Ising trimerized chain, with J₁, J₂, J₃, J₄ and h

Each cell of an infinite trimerized chain has spins a, b and c, each ±1. A prime marks a spin of the previous cell. The energy is the sum over cells of w = J₁(ab + bc) + J₂ac′ + J₃(ab′ + bc′) + J₄(aa′ + bb′ + cc′) − h(a + b + c). Bound the least energy per cell, E₀, over all sequences, for (J₁, J₂, J₃, J₄, h) = (3, 3, 3, 3, 11), (−2, 1, 2, 2, 1) and (1, 1, 1, 2, 6).

A sequence is a walk v → v′ on 8 states, the last cell, and w(x) is the cost of appending x. For any function u, u(v′) − u(v) telescopes, so E₀ ≥ min [w + u(v′) − u(v)] over all steps. Any cycle's mean cost is an upper bound, and the best u reaches the minimum mean cycle.

For (3, 3, 3, 3, 11), no step is cheaper than appending +++ to −−−, so E₀ ≥ 6 − 3 − 6 − 9 − 33 = −45. Let fₖ(v) = min [w + fₖ₋₁(v′)], with f₀ = 0, be the least cost of k steps from v.

v | w(+++) | w(++−) | w(+−+) | w(+−−) | w(−++) | w(−+−) | w(−−+) | w(−−−) | f₁ | f₂ | f₃ | f₄
+++ | −9 | 1 | −11 | 11 | −11 | −1 | −1 | 21 | −11 | −34 | −49 | −68
++− | −27 | −5 | −17 | 17 | −17 | 5 | 5 | 39 | −27 | −38 | −61 | −76
+−+ | −21 | −11 | −11 | 11 | −11 | −1 | 11 | 33 | −21 | −38 | −55 | −72
+−− | −39 | −17 | −17 | 17 | −17 | 5 | 17 | 51 | −39 | −50 | −73 | −88
−++ | −15 | −5 | −17 | 5 | −5 | 5 | 5 | 27 | −17 | −38 | −55 | −72
−+− | −33 | −11 | −23 | 11 | −11 | 11 | 11 | 45 | −33 | −44 | −67 | −82
−−+ | −27 | −17 | −17 | 5 | −5 | 5 | 17 | 39 | −27 | −44 | −61 | −78
−−− | −45 | −23 | −23 | 11 | −11 | 11 | 23 | 57 | −45 | −56 | −79 | −94

Cutting the walk into free pieces of k steps gives E₀ ≥ min fₖ/k = −45, −28, −79/3, −47/2. Karp's algorithm finds the cycle (+++ −+−), which gives E₀ ≤ −17, leaving gaps of 38%, 15%, 13%, 8.8%. Gaps are relative to the full range of the energy per cell, from the minimum to the maximum mean cycle, 74. Take u = min [fₖ + 17k] over k = 0 to 4. Then no excess Δ = w + u(v′) − u(v) + 17 is negative:

v | u | Δ(+++) | Δ(++−) | Δ(+−+) | Δ(+−−) | Δ(−++) | Δ(−+−) | Δ(−−+) | Δ(−−−)
+++ | 0 | 8 | 8 | 2 | 6 | 2 | 0 | 6 | 10
++− | −10 | 0 | 12 | 6 | 22 | 6 | 16 | 22 | 38
+−+ | −4 | 0 | 0 | 6 | 10 | 6 | 4 | 22 | 26
+−− | −22 | 0 | 12 | 18 | 34 | 18 | 28 | 46 | 62
−++ | −4 | 6 | 6 | 0 | 4 | 12 | 10 | 16 | 20
−+− | −16 | 0 | 12 | 6 | 22 | 18 | 28 | 34 | 50
−−+ | −10 | 0 | 0 | 6 | 10 | 18 | 16 | 34 | 38
−−− | −28 | 0 | 12 | 18 | 34 | 30 | 40 | 58 | 74

Δ vanishes along −+− → +++ → −+−, which repeats (+++ −+−), so E₀ = −J₂ − J₄ − h = −17. No other cycle ties. A cheapest fault, …(+++ −+−) +++ +−+ +++ −+− (+++ −+−)…, pays 2 on +++ → +−+. Now vary h ≥ 0 alone. As E₀ is concave, certificates at the crossings and limits (not shown) prove the whole table.

a ground state | E₀ | range
(+++ −−−) | −12 | 0 ≤ h ≤ 6
(+++ −+−) | −6 − h | 6 ≤ h ≤ 12
(+++ +−+) | 6 − 2h | 12 ≤ h ≤ 18
(+++) | 24 − 3h | h ≥ 18

For (−2, 1, 2, 2, 1), no step is cheaper than appending +++ to −−−, so E₀ ≥ −4 − 1 − 4 − 6 − 3 = −18.

v | w(+++) | w(++−) | w(+−+) | w(+−−) | w(−++) | w(−+−) | w(−−+) | w(−−−) | f₁ | f₂ | f₃ | f₄
+++ | 4 | 6 | 6 | 0 | 0 | 2 | −6 | −12 | −12 | −30 | −42 | −60
++− | −6 | 4 | 4 | 6 | −6 | 4 | −4 | −2 | −6 | −20 | −36 | −50
+−+ | −4 | −2 | 6 | 0 | 0 | 2 | 2 | −4 | −4 | −22 | −34 | −52
+−− | −14 | −4 | 4 | 6 | −6 | 4 | 4 | 6 | −14 | −26 | −44 | −56
−++ | 0 | 2 | 2 | −4 | 4 | 6 | −2 | −8 | −8 | −26 | −38 | −56
−+− | −10 | 0 | 0 | 2 | −2 | 8 | 0 | 2 | −10 | −22 | −40 | −52
−−+ | −8 | −6 | 2 | −4 | 4 | 6 | 6 | 0 | −8 | −20 | −38 | −50
−−− | −18 | −8 | 0 | 2 | −2 | 8 | 8 | 10 | −18 | −30 | −48 | −60

So E₀ ≥ min fₖ/k = −18, −15, −16, −15. Karp's algorithm finds the cycle (+++ −−−), which gives E₀ ≤ −15, leaving gaps of 12%, 0, 4.0%, 0. Gaps are relative to the full range, 25. Take u = min [fₖ + 15k] over k = 0 to 4. Then no excess Δ = w + u(v′) − u(v) + 15 is negative:

v | u | Δ(+++) | Δ(++−) | Δ(+−+) | Δ(+−−) | Δ(−++) | Δ(−+−) | Δ(−−+) | Δ(−−−)
+++ | 0 | 19 | 21 | 21 | 15 | 15 | 17 | 9 | 0
++− | 0 | 9 | 19 | 19 | 21 | 9 | 19 | 11 | 10
+−+ | 0 | 11 | 13 | 21 | 15 | 15 | 17 | 17 | 8
+−− | 0 | 1 | 11 | 19 | 21 | 9 | 19 | 19 | 18
−++ | 0 | 15 | 17 | 17 | 11 | 19 | 21 | 13 | 4
−+− | 0 | 5 | 15 | 15 | 17 | 13 | 23 | 15 | 14
−−+ | 0 | 7 | 9 | 17 | 11 | 19 | 21 | 21 | 12
−−− | −3 | 0 | 10 | 18 | 20 | 16 | 26 | 26 | 25

Δ vanishes along −−− → +++ → −−−, which repeats (+++ −−−), so E₀ = 2J₁ − J₂ − 2J₃ − 3J₄ = −15. No other cycle ties. A cheapest fault, …(+++ −−−) +++ +−− +++ −−− (+++ −−−)…, pays 15 on +++ → +−− and 1 on +−− → +++, or 16 in all. Now vary h ≥ 0 alone.

a ground state | E₀ | range
(+++ −−−) | −15 | 0 ≤ h ≤ 22/3
(+++) | 7 − 3h | h ≥ 22/3

For (1, 1, 1, 2, 6), no step is cheaper than appending +++ to −−−, so E₀ ≥ 2 − 1 − 2 − 6 − 18 = −25.

v | w(+++) | w(++−) | w(+−+) | w(+−−) | w(−++) | w(−+−) | w(−−+) | w(−−−) | f₁ | f₂ | f₃ | f₄
+++ | −7 | −1 | −5 | 5 | −5 | 1 | 1 | 11 | −7 | −18 | −27 | −36
++− | −15 | −1 | −9 | 9 | −9 | 5 | 1 | 19 | −15 | −22 | −33 | −42
+−+ | −13 | −7 | −3 | 7 | −7 | −1 | 7 | 17 | −13 | −22 | −31 | −40
+−− | −21 | −7 | −7 | 11 | −11 | 3 | 7 | 25 | −21 | −28 | −39 | −48
−++ | −11 | −5 | −9 | 1 | −1 | 5 | 5 | 15 | −11 | −22 | −31 | −40
−+− | −19 | −5 | −13 | 5 | −5 | 9 | 5 | 23 | −19 | −26 | −37 | −46
−−+ | −17 | −11 | −7 | 3 | −3 | 3 | 11 | 21 | −17 | −26 | −35 | −44
−−− | −25 | −11 | −11 | 7 | −7 | 7 | 11 | 29 | −25 | −32 | −43 | −52

So E₀ ≥ min fₖ/k = −25, −16, −43/3, −13. Karp's algorithm finds the cycle (+++ +−+), which gives E₀ ≤ −9, leaving gaps of 42%, 18%, 14%, 11%. Gaps are relative to the full range, 38. Take u = min [fₖ + 9k] over k = 0 to 4. Then no excess Δ = w + u(v′) − u(v) + 9 is negative:

v | u | Δ(+++) | Δ(++−) | Δ(+−+) | Δ(+−−) | Δ(−++) | Δ(−+−) | Δ(−−+) | Δ(−−−)
+++ | 0 | 2 | 2 | 0 | 2 | 0 | 0 | 2 | 4
++− | −6 | 0 | 8 | 2 | 12 | 2 | 10 | 8 | 18
+−+ | −4 | 0 | 0 | 6 | 8 | 2 | 2 | 12 | 14
+−− | −12 | 0 | 8 | 10 | 20 | 6 | 14 | 20 | 30
−++ | −4 | 2 | 2 | 0 | 2 | 8 | 8 | 10 | 12
−+− | −10 | 0 | 8 | 2 | 12 | 10 | 18 | 16 | 26
−−+ | −8 | 0 | 0 | 6 | 8 | 10 | 10 | 20 | 22
−−− | −16 | 0 | 8 | 10 | 20 | 14 | 22 | 28 | 38

Δ vanishes along +−+ → +++ → +−+, which repeats (+++ +−+), so E₀ = J₂ + J₄ − 2h = −9. Other cycles, such as (+++ −+−), (+++ +−+ ++−) and (+++ −++ +−+), have no excess either. In all, 8 steps on 5 states lie on such cycles. The largest eigenvalue of their adjacency matrix is the root 1.8393 of x³ − x² − x − 1, whose logarithm, 0.609, is the residual entropy per cell. Now vary h ≥ 0 alone.

a ground state | E₀ | range
(+++ −−−) | −7 | 0 ≤ h ≤ 4
(+++ −+−) | −3 − h | 4 ≤ h ≤ 6
(+++ +−+) | 3 − 2h | 6 ≤ h ≤ 8
(+++) | 11 − 3h | h ≥ 8